Borromean windows of AABB and its parts, in Gaussian wells

Particles move in the three-dimensional continuum at zero total momentum, with H = Σkᵢpᵢ² + gΣxᵢⱼ v(rᵢⱼ), p = −i∇ and v(r) = −exp(−r²). Here k = ħ²/2m is 1/4 for A and 1 for B, and x is 0 for AA, 1 for AB and 1.6 for BB. Like particles are bosons. For AAB, ABB and AABB, numbered as written, bound the critical g above which H has negative spectrum. Which can be bound while none of their parts is?

Bounds are rounded outwards (lower ones down, upper ones up), which can only narrow a proved window. The table's ratios come from the printed bounds, and are also rounded outwards.

Counting nodes at zero energy shows that p² + gv first binds at g₀ ∈ [2.684, 2.6841]. So a pair binds at g₀(kᵢ + kⱼ)/x, which is in [3.355, 3.356] for AB and [3.355, 3.356] for BB.
If the kinetic energy T is at least Σaᵢⱼpᵢⱼ², with each pᵢⱼ conjugate to rᵢⱼ, then H ≥ 0 for g ≤ g₀ min(a/x). The naive shares (kᵢ + kⱼ)/(number of bodies − 1) drop each pair's overall motion, and Hall and Post's (kᵢ + kⱼ)(mᵢ + mⱼ)/Σm do not. Better still, take a simplex with squared edges Dᵢⱼ, put (Dⱼₗ − Dᵢₗ)/2Dᵢⱼ of each spectator's pₗ into pᵢⱼ, match T whenever pᵢ = −pⱼ and the rest vanish, and tune D until a is nearly proportional to x. Shares and their equations are exact rationals, used unrounded, and decimals of a/x are rounded down. In the other direction, a trial state has negative energy above g = ⟨T⟩/⟨−Σxv⟩.

AAB. For AB, the naive a/x = 5/8 gives 1.677, and Hall and Post's 25/36 gives 1.863. Edges D₁₂ = 300 and D₁₃ = 301 give p₁₂ = (p₁ − p₂)/2 and p₁₃ = (p₁ − p₃)/2 + (1/602)p₂. Matching needs
a₁₂ + 0.4967 a₁₃ ≈ 0.5
(1/4) a₁₂ + 1.2517 a₁₃ ≈ 1.25
so T ≈ 0.004415 p₁₂² + 0.9978 (p₁₃² + p₂₃²). Now a/x ≥ 0.9977, and nothing binds up to 2.677. A Gaussian with ⟨r²⟩ ≈ (3.00, 3.00) has ⟨T⟩ ≤ 1.500 and ⟨Σxv⟩ ≤ −0.3848, so its energy is negative from g = 3.899.

ABB. For AB and BB, the naive a/x = (5/8, 5/8) gives 1.677, and Hall and Post's (25/24, 5/12) gives only 1.118. Edges D₁₂ = 17 and D₂₃ = 22 give p₁₂ = (p₁ − p₂)/2 + (5/34)p₃ and p₂₃ = (p₂ − p₃)/2. Matching needs
(325/289) a₁₂ + (1/4) a₂₃ = 5/4
(242/289) a₁₂ + a₂₃ = 2
so T = (867/1058) (p₁₂² + p₁₃²) + (695/529) p₂₃². Now a/x ≥ (0.8194, 0.8211), and nothing binds up to 2.199. A Gaussian with ⟨r²⟩ ≈ (2.75, 3.46) has ⟨T⟩ ≤ 2.197 and ⟨Σxv⟩ ≤ −0.6855, so its energy is negative from g = 3.205.

AABB. For AB and BB, the naive a/x = (5/12, 5/12) gives 1.118, and Hall and Post's (5/8, 1/4) gives only 0.671. Edges D₁₂ = 45, D₁₃ = 52 and D₃₄ = 62 give p₁₂ = (p₁ − p₂)/2, p₁₃ = (p₁ − p₃)/2 + (7/104)p₂ + (5/52)p₄ and p₃₄ = (p₃ − p₄)/2. Matching needs
a₁₂ + 0.7489 a₁₃ ≈ 0.5
(1/4) a₁₂ + 1.4858 a₁₃ + (1/4) a₃₄ ≈ 1.25
1.4216 a₁₃ + a₃₄ ≈ 2
so T ≈ 0.003725 p₁₂² + 0.6627 (p₁₃² + p₁₄² + p₂₃² + p₂₄²) + 1.058 p₃₄². Now a/x ≥ (0.6626, 0.6612), and nothing binds up to 1.774. A Gaussian with ⟨r²⟩ ≈ (2.52, 2.88, 3.38) has ⟨T⟩ ≤ 2.777 and ⟨Σxv⟩ ≤ −1.073, so its energy is negative from g = 2.589.

Sums of correlated Gaussians (their number and time in brackets) give upper bounds. The last column is the critical g relative to the g at which one of the cluster's pairs first binds, so it is at most 1.
cluster | critical g ≥ | ≤, small basis | ≤, large basis | ratio
AAB | 2.677 | 3.093 (8, 0.2 s) | 3.084 (32, 1.2 s) | [0.797, 0.920]
ABB | 2.199 | 2.638 (8, 0.2 s) | 2.627 (32, 1.4 s) | [0.655, 0.784]
AABB | 1.774 | 2.236 (10, 0.5 s) | 2.232 (48, 9.5 s) | [0.528, 0.666]
AAB is bound with no bound part for 3.084 < g ≤ 3.355. ABB is bound with no bound part for 2.627 < g ≤ 3.355. AABB has negative spectrum before any pair does, but ABB is only excluded up to 2.199, so which of them binds first is undecided.